Density-matrix bounds for HCB as B–C–H bends, (8e, 9o)

The model geometry is Cs, with these bond lengths in Å: B–C 1.39; C–H 1.09. Angle: H–C–B 136°. From there the angle B–C–H is set to θ = 90°, 105°, 120°, 135°, 150°, 165° and 180°. At each point H is the Coulomb Hamiltonian of 8 electrons in the 9 natural orbitals of a ¹A′ CASSCF/cc-pVDZ solution, with 2 inner orbitals (2 a′) kept full. This finite model is defined by its integrals in double precision, and its lower bounds say nothing about the continuum.

Orbitals at 135° (Cs labels; main atomic weights):
1 (a′): σ(B–C, C–H); C 2s 52%, B 2s 18%, H 1s 14%
2 (a′): σ(B–C, C–H); C 2p 57%, H 1s 28%
3 (a″): π(B–C); C 2p 57%, B 2p 43%
4 (a′): mixed; C 2p 35%, B 2p 30%, B 2s 30%
5 (a′): mixed; C 2p 44%, B 2p 34%
6 (a″): π*(B–C); B 2p 57%, C 2p 43%
7 (a′): σ*(C–H); H 1s 32%, B 2p 31%, C 2s 25%
8 (a′): σ*(B–C, C–H); C 2p 34%, B 2p 26%, H 1s 25%
9 (a′): σ*(B–C); B 2p 44%, C 2p 21%, B 2s 15%

E(θ) is H's lowest singlet eigenvalue, in millihartree (mEh) from −62.847 hartree. The correlation energy will mean its depth below Φ, the closed-shell determinant of these orbitals with most weight in that state (or the lowest, where none has any). How do the lower bounds hold up along this path, and do MP2 or coupled cluster fall below them?

Energy bounds are rounded outwards (lower ones down, upper ones up), and MP2, CCSD and CCSD(T) energies towards E. The bounds' gaps, and the percentages that follow, come from the printed numbers.

⟨H⟩ is linear in the one- and two-electron density matrices (the moments), so its minimum under conditions that every state obeys is a lower bound, here certified in interval arithmetic. The minimizing moments are called the optimum. With annihilators a, occupations n = a†a and their total N, ⟨B†B⟩ ≥ 0 for any linear combination B of monomials aa (D), a†a† (Q) or a†a (G). For aaa (T1) or a†aa (T2), the three-electron terms cancel in ⟨B†B + BB†⟩ ≥ 0. The moments are spin-invariant, and obey the sum rules ⟨X(N − 8)⟩ = ⟨XS_z⟩ = 0 for X = 1 or a†a.

Full CI gives the trial state Ψ (¹A′), which is numerically exact, so the gaps below are the lower bounds' own slack.
θ | natural occupations | weight of Φ | correlation energy | E ≤
90° | 1.98 1.96 1.90 1.64 0.35 0.11 0.03 0.02 0.01 | 0.75 | 199 | −176.67
105° | 1.98 1.96 1.90 1.61 0.38 0.11 0.03 0.02 0.01 | 0.74 | 193 | −181.601
120° | 1.98 1.97 1.90 1.57 0.42 0.10 0.03 0.02 0.01 | 0.72 | 189 | −185.413
135° | 1.98 1.97 1.90 1.50 0.49 0.10 0.03 0.02 0.01 | 0.69 | 187 | −187.147
150° | 1.98 1.97 1.90 1.40 0.59 0.10 0.03 0.02 0.01 | 0.65 | 189 | −186.803
165° | 1.98 1.97 1.90 1.23 0.76 0.10 0.03 0.02 0.01 | 0.57 | 196 | −185.395
180° | 1.98 1.97 1.90 1.00 0.99 0.10 0.03 0.02 0.01 | < 0.01 | 209 | −184.599
At 180°, Φ's low weight depends on the choice of orbitals: Ψ's leading configuration has two open shells, and mixing those gives a closed-shell determinant with at least half that configuration's weight.
At 165° and 180°, Φ is a poor reference. It may lie well above the Hartree–Fock determinant, which would make the relative gaps there look smaller.

Lower bounds, with each gap as a share of the correlation energy:
θ | DQ | DQG | DQG+T1 | DQG+T1+T2
90° | −1375 (602%) | −219.7 (22%) | −198.6 (11%) | −178.83 (1.1%)
105° | −1354 (607%) | −222.9 (21%) | −202.6 (11%) | −183.578 (1.0%)
120° | −1347 (615%) | −225.5 (21%) | −205.8 (11%) | −187.262 (0.98%)
135° | −1349 (621%) | −226.9 (21%) | −207.6 (11%) | −188.920 (0.95%)
150° | −1352 (617%) | −227.0 (21%) | −207.9 (11%) | −188.547 (0.92%)
165° | −1350 (594%) | −226.4 (21%) | −207.4 (11%) | −187.140 (0.89%)
180° | −1344 (555%) | −226.1 (20%) | −207.0 (11%) | −186.337 (0.83%)
mean seconds | 0.3 | 0.5 | 1.3 | 13

Next is the DQG optimum, uncertified. An eigenvalue is the least value of a condition's mean square over B with coefficients of norm 1 (– if above −10⁻⁵). At every point another singlet is so close that the optimum may resemble a mixture of states.
θ | DQG gap | largest difference from Ψ's occupations | T1 eigenvalue | T2 eigenvalue | gap closed by T1
90° | 43.03 | 0.11 | −0.028 | −0.034 | 49%
105° | 41.299 | 0.12 | −0.028 | −0.033 | 49%
120° | 40.087 | 0.13 | −0.025 | −0.031 | 49%
135° | 39.753 | 0.14 | −0.022 | −0.028 | 49%
150° | 40.197 | 0.16 | −0.019 | −0.027 | 48%
165° | 41.005 | 0.18 | −0.017 | −0.025 | 46%
180° | 41.501 | 0.19 | −0.017 | −0.025 | 46%

At 90°, where the DQG gap is largest in mEh, Ψ has the leading weights |222200000⟩ 0.755, |222020000⟩ 0.136, |221111000⟩ 0.035 (digits are occupations of that point's natural orbitals, in order). The DQG optimum violates T1, for example on orbitals 3 [π(B–C)] and 6 [π*(B–C)]. For B = a₆↑a₃↓a₃↑ (braces are anticommutators), {B†, B} = n₃↑n₃↓n₆↑ + (1−n₃↑)(1−n₃↓)(1−n₆↑) = 1 − n₃↑ − n₃↓ − n₆↑ + n₃↑n₃↓ + n₃↑n₆↑ + n₃↓n₆↑ has the mean 0.004 in Ψ, but −0.016 in that optimum. Alone, this inequality gives E ≥ −219.4, closing 0.7% of the gap.

That optimum also violates T2, for example on orbitals 3 [π(B–C)], 5 [mixed] and 6 [π*(B–C)]. For B = a†₅↓a₆↑a₃↑, {B†, B} = n₃↑(1−n₅↓)n₆↑ + (1−n₃↑)n₅↓(1−n₆↑) = n₅↓ − n₃↑n₅↓ + n₃↑n₆↑ − n₅↓n₆↑ has the mean 0.005 in Ψ, but −0.014 in that optimum. Alone, this inequality gives E ≥ −219.4, closing 0.7% of the gap.

At 135°, Ψ has the leading weights |222200000⟩ 0.694, |222020000⟩ 0.207, |221111000⟩ 0.030. The DQG optimum violates T1, for example on orbitals 3 [π(B–C)], 4 [mixed] and 6 [π*(B–C)]. For B = a₆↑a₄↑a₃↑, {B†, B} = n₃↑n₄↑n₆↑ + (1−n₃↑)(1−n₄↑)(1−n₆↑) = 1 − n₃↑ − n₄↑ − n₆↑ + n₃↑n₄↑ + n₃↑n₆↑ + n₄↑n₆↑ has the mean 0.002 in Ψ, but −0.006 in that optimum. Alone, this inequality gains next to nothing.

That optimum also violates T2, for example on orbitals 3 [π(B–C)], 5 [mixed], 6 [π*(B–C)] and 7 [σ*(C–H)]. Take B₁ = a†₅↓a₆↑a₃↑ and B₂ = a†₇↓a₆↑a₃↑.
rounded mean of | Ψ | DQG
{B₁†, B₁} = n₃↑(1−n₅↓)n₆↑ + (1−n₃↑)n₅↓(1−n₆↑) = n₅↓ − n₃↑n₅↓ + n₃↑n₆↑ − n₅↓n₆↑ | 0.0039 | 0.0073
{B₂†, B₂} = n₃↑n₆↑(1−n₇↓) + (1−n₃↑)(1−n₆↑)n₇↓ | 0.0108 | 0.0017
{B₁†, B₂} = −[n₃↑n₆↑ − (1−n₃↑)(1−n₆↑)]a†₇↓a₅↓ = (1 − n₃↑ − n₆↑)a†₇↓a₅↓ | −0.0005 | −0.0080
In the last column the cross term's size exceeds the Cauchy–Schwarz limit √(0.0073×0.0017) = 0.0035. For B = B₁ + B₂, ⟨B†B + BB†⟩ = 0.0073 + 0.0017 − 2×0.0080 = −0.0070, against 0.0137 in Ψ. Alone, this 2×2 block gains next to nothing.

At 180°, Ψ has the leading weights |222110000⟩ 0.909, |220112000⟩ 0.024, |221111000⟩ 0.023. The DQG optimum violates T1, for example on orbitals 4 [on B] and 8 [π*(B–C)]. For B = a₈↑a₄↓a₄↑, {B†, B} = n₄↑n₄↓n₈↑ + (1−n₄↑)(1−n₄↓)(1−n₈↑) = 1 − n₄↑ − n₄↓ − n₈↑ + n₄↑n₄↓ + n₄↑n₈↑ + n₄↓n₈↑ has the mean 0.002 in Ψ, but −0.008 in that optimum. Alone, this inequality gives E ≥ −225.9, closing 0.5% of the gap.

MP2, CCSD (iterated from the CISD amplitudes) and CCSD(T) are floating-point values for the same H, on the restricted Hartree–Fock solution that Φ relaxes to. A value below a lower bound is marked with the first rung that shows it. A – means that the method was not run, the reference being too poor, or did not converge. A ? means that the printed bounds do not decide. Unmarked values lie above E.
θ | HOMO–LUMO gap (hartree) | MP2 | CCSD | CCSD(T)
90° | 0.34 | −143.4 | −168.0 | −175.02
105° | 0.35 | −142.0 | −173.4 | −180.60
120° | 0.35 | −137.8 | −176.8 | −185.463 ?
135° | 0.34 | −131.2 | −177.4 | −188.54 ?
150° | 0.32 | −121.7 | −175.3 | −190.6 < DQG+T1+T2
165° | 0.30 | −108.4 | −171.6 | −197.0 < DQG+T1+T2
180° | – | – | – | –
CCSD(T) is below this H's exact energy at 150° and 165°, at 165° by at least −187.140 − (−197.0) = 9.86 mEh (5.0% of the correlation energy).

One point's lower bound and another's upper bound enclose E(180°) − E(135°), which the trial energies put at 2.548.
conditions | at least | at most | width over that
DQG | −226.1 − (−187.147) = −38.953 | −184.599 − (−226.9) = 42.301 | 3189%
DQG+T1 | −207.0 − (−187.147) = −19.853 | −184.599 − (−207.6) = 23.001 | 1682%
DQG+T1+T2 | −186.337 − (−187.147) = 0.81 | −184.599 − (−188.920) = 4.321 | 138%
Even the last rung cannot show that 135° is lower than 120° or 150°.